Is there a complete gap above band 7 of a hexagonal lattice with plane group p6?

An atom in the infinite continuum has H = −∇² + V with

V = 0.8 [cos x + cos y + cos(x − y)] − [cos 2x + cos 2y + cos(2x − 2y)] − 0.8 [cos(3x − 2y) + cos(2x + y) + cos(x − 3y)].

The coordinates are the phases bᵢ·r of the cell's reciprocal basis, so ∇² = ∂x² + ∂x∂y + ∂y², with energies in units of ħ²b₁²/2m. Reciprocal vectors G = (h, j) have integer entries, and |G|² = h² + hj + j². Bound Δ = min E₈(k) − max E₇(k), over the whole Brillouin zone of the primitive cell.

Bounds are rounded outwards (lower ones down, upper ones up), and squared distances are rounded up. Percentages and bounds on Δ come from the printed numbers, unless marked “before rounding” or “by slope”.

Term by term V ≥ −(0.8×3 + 1×3 + 0.8×3) = −7.8, and subdividing the cell proves V ≥ v = −3.25. Treated as separate oscillators (uncertified), the wells give Δ ≈ 0.69.

well at (in units of π) | per primitive cell | V | curvatures κ | quanta √(2κ) | lowest level
(0.94, 0.17) | 6 | −3.25 | 3.14, 10.7 | 2.51, 4.63 | 0.32
(0, 0) | 1 | −3.00 | 13.2, 13.2 | 5.14, 5.14 | 2.14

Symmetry and time reversal leave 1/6 of the zone, a triangle with corners Γ = (0, 0), K′ = (2/3, −1/3) and K = (1/3, 1/3), where |k|² ≤ 1/3. Plane waves up to a cutoff give upper bounds. On the rest H(k) ≥ d(G) = (|G| − |k|max)² − 3.25. If every d exceeds 2.6, subtracting Σ V|G⟩⟨G|V/(d − 2.6) over them (Schur) gives a lower matrix, whose levels below 2.6 are lower bounds at every k. Where a coarse search puts the edges, the two matrices give:

G² up to | waves | least d | E₇ at K′ | E₈ at M = (1/2, 0)
3 | 13 | (√4 − 0.577)² − 3.25 ≈ −1.2 | ≤ 1.879, no lower bound | ≤ 2.326, no lower bound
4 | 19 | (√7 − 0.577)² − 3.25 ≈ 1.0 | ≤ 1.617, no lower bound | ≤ 2.040, no lower bound
13 | 55 | (√16 − 0.577)² − 3.25 ≈ 8.5 | [1.283, 1.334] | [1.801, 1.825]
27 | 97 | (√28 − 0.577)² − 3.25 ≈ 19.0 | [1.3067, 1.3081] | [1.81223, 1.81288]
49 | 187 | (√52 − 0.577)² − 3.25 ≈ 40.8 | [1.307088, 1.307092] | [1.812414, 1.812415]

With 187 waves, the symmetry points and corners show that Δ ≤ 1.813 − 1.307 = 0.506:

k | levels for V = 0 | lower bands, roughly | E₇ | E₈
Γ | 0, 1 (×6), 3 (×6) | −0.97, −0.56, −0.56, 0.37, 0.86, 0.86 | [1.159, 1.160] | [2.494, 2.495]
M = (1/2, 0) | 1/4 (×2), 3/4 (×2), 7/4 (×4) | −0.87, −0.75, −0.57, 0.61, 0.88, 0.89 | [1.269, 1.270] | [1.812, 1.813]
K′ | 1/3 (×3), 4/3 (×3), 7/3 (×6) | −0.81, −0.81, −0.57, 0.76, 0.76, 0.86 | [1.307, 1.308] | [1.925, 1.926]

In between, use that H(k) − |k|² is affine in k. Cut the domain into six cells and freeze the seven lowest states of each centre. Their top Ritz value is at least E₇ and convex in k, so the corners prove E₇ ≤ 1.389:

corners | top Ritz value there
Γ, (1/3, −1/6), (1/6, 1/6) | 1.187, 1.275, 1.282
(1/6, 1/6), (1/3, −1/6), (1/3, 1/12) | 1.259, 1.284, 1.280
(1/6, 1/6), (1/3, 1/12), K | 1.269, 1.277, 1.389
(1/3, −1/6), (1/2, 0), (1/3, 1/12) | 1.310, 1.309, 1.273
(1/3, −1/6), K′, (1/2, 0) | 1.303, 1.360, 1.327
(1/3, 1/12), (1/2, 0), K | 1.282, 1.291, 1.382

For E₈, cut the domain afresh, and in each cell add to the lower matrix a large multiple of the projector on the centre's seven lowest states. That has rank seven, so the least eigenvalue μ is still at most E₈. For any point c, μ − |k − c|² is concave in k, so its least value at the corners bounds the whole cell. With rounded entries this gives E₈ ≥ 1.764:

corners | μ there | c | squared distance to c | least difference
Γ, (1/3, −1/6), (1/6, 1/6) | 2.482, 1.896, 1.911 | (0.27, −0.03) | 0.066, 0.015, 0.030 | 1.881
(1/6, 1/6), (1/3, −1/6), (1/3, 1/12) | 1.946, 1.928, 1.864 | (1/3, 1/12) | 0.021, 0.063, 0 | 1.864
(1/6, 1/6), (1/3, 1/12), K | 1.880, 1.888, 1.822 | (0.31, 0.31) | 0.062, 0.047, 0.002 | 1.818
(1/3, −1/6), (1/2, 0), (1/3, 1/12) | 1.937, 1.771, 1.889 | (1/2, 0) | 0.084, 0, 0.021 | 1.771
(1/3, −1/6), K′, (1/2, 0) | 1.864, 1.830, 1.793 | (0.55, −0.09) | 0.070, 0.045, 0.007 | 1.785
(1/3, 1/12), (1/2, 0), K | 1.857, 1.764, 1.868 | (1/2, 0) | 0.021, 0, 0.084 | 1.764

Conversely, E₇ ≥ 1.3070884 at K and E₈ ≤ 1.8124149 at M = (1/2, 0), so Δ ≤ 0.5053265. The slack is the distance to that, as a share of its size. Now bisect the worst cell repeatedly, each half keeping its parent's bound if that is better. Here the corner values and distances aren't rounded. For comparison, the last column uses only that √(E + 3.25) has slope at most 1 in k, with at least as many cells.

cells | max E₇ ≤ | min E₈ ≥ | Δ ≥ | slack | time | Δ ≥, by slope
1 + 1 | 1.547 | 1.514 | −0.033 | 107% | 34 ms | −2.251
6 + 6 | 1.389 | 1.764 | 0.375 | 26% | 0.3 s | −0.949
24 + 24 | 1.3114 | 1.8090 | 0.4976 | 1.5% | 1.1 s | −0.214
100 + 100 | 1.3070918 | 1.8124097 | 0.5053179 | 0.0017% | 4.9 s | 0.160

So 0.5053179 ≤ Δ ≤ 0.5053265, and the gap is complete. Before rounding, the cutoff's uncertainty in the two levels behind the upper bound makes up 50% of this interval. Discarding the cells whose bounds rule them out puts the maximum within 0.0091 of K and the minimum within 0.024 of M = (1/2, 0), up to symmetry, so the gap is indirect. The oscillator estimate is about 1.4 times the gap.

The same proof at other depths gives:

V scaled by | max E₇ | min E₈ | Δ
0.25 | [2.110, 2.111] | [1.849, 1.850] | [−0.262, −0.260]
0.5 | [1.852, 1.854] | [1.873, 1.874] | [0.019, 0.022]
0.75 | [1.572, 1.574] | [1.865, 1.867] | [0.291, 0.295]
1 | [1.3070884, 1.3070918] | [1.8124097, 1.8124149] | [0.5053179, 0.5053265]

The gap opens between 0.25 and 0.5 times this depth.